Four particles with a Gaussian well in two dimensions: the lowest level of each permutation symmetry

Four particles of equal mass move in the two-dimensional continuum at zero total momentum, with H = Σpᵢ²/2m + Σv(rᵢⱼ) over 6 pairs and v(r) = −4 exp(−r²). Units are ħ = m = 1. Functions of their positions are sorted by Young diagrams, from the symmetric [4] to the antisymmetric [1,1,1,1]. Bound the bottom E of the spectrum for each diagram. Which orderings follow?

Bounds and ranges are rounded outwards (lower ends down, upper ends up). Gaps come from the printed numbers.

Pairs. At zero total momentum H is the sum over pairs of ap² + v with a = 2/4 (Hall–Post), so an even pair is above that operator's lowest even level, and an odd pair above its lowest odd one (0 if there is none). These are at least −1.694 and −0.108. On average, even pairs outnumber odd ones by the diagram's content, Σ(column − row).
Stars. H is also half the sum, over each choice of a central particle, of the others moving independently around it in ap² + v with a = 1/3 (Lévy-Leblond). They must fill its levels as if each column of the diagram were one kind of fermion. Let Fₙ be the sum of the lowest n states; labels such as 1p count the levels within a partial wave. A column of length n then contributes [(4 − n)Fₙ + nFₙ₋₁]/2. The lowest states are at or above −2.037 (1s) and −0.506 (1p ×2).
diagram | content | even, odd pairs | pairs: E ≥
[4] | 6 | 6, 0 | −10.17
[3,1] | 2 | 4, 2 | −7.00
[2,2] | 0 | 3, 3 | −5.41
[2,1,1] | −2 | 2, 4 | −3.82
[1,1,1,1] | −6 | 0, 6 | −0.65
Stars beat pairs for none of these; for [1,1,1,1] they give 2 F₃ ≥ −6.10.

Upper bounds come from one determinant for each column, a product that has exactly that symmetry because the columns fill nested sets of oscillator orbitals, the lowest being exp(−r²/2s), filled in the order x, y, xx, xy, …. With Q quanta, their internal kinetic energy is (Q + 3)/2s, and their potential energy is a sum of Talmi integrals Iₖ, the means of v in the densities r²ᵏ exp(−r²/2s). As v is concave in r², any tangent α + λr² lies above it, and that solvable problem bounds E from the same side (envelope theory). The gap to the best lower bound is relative to the size of the lower bound. Where no s binds, separated particles give 0.
diagram | Q | ⟨V⟩ | s | E ≤ | envelope: E ≤ | gap
[4] | 0 | 6I₀ | 0.273 | −10.02 | −8.63 | 1.5%
[3,1] | 1 | 4I₀ + 2I₁ | 0.326 | −6.48 | −4.32 | 7.4%
[2,2] | 2 | (11/4)I₀ + (5/2)I₁ + (3/4)I₂ | 0.408 | −3.46 | −0.50 | 36%
[2,1,1] | 2 | 2I₀ + 4I₁ | 0.391 | −3.13 | −0.50 | 18%
[1,1,1,1] | 4 | (25/4)I₁ − (5/2)I₂ + (9/4)I₃ | – | 0 | – | –

What follows. The bounds order 9 of the 10 pairs of diagrams, through chains of these steps: [4] is below [3,1]; [3,1] is below [2,2] and [2,1,1]; [2,2] and [2,1,1] are below [1,1,1,1]. The step from [4] to [3,1] costs between 3.02 and 3.69.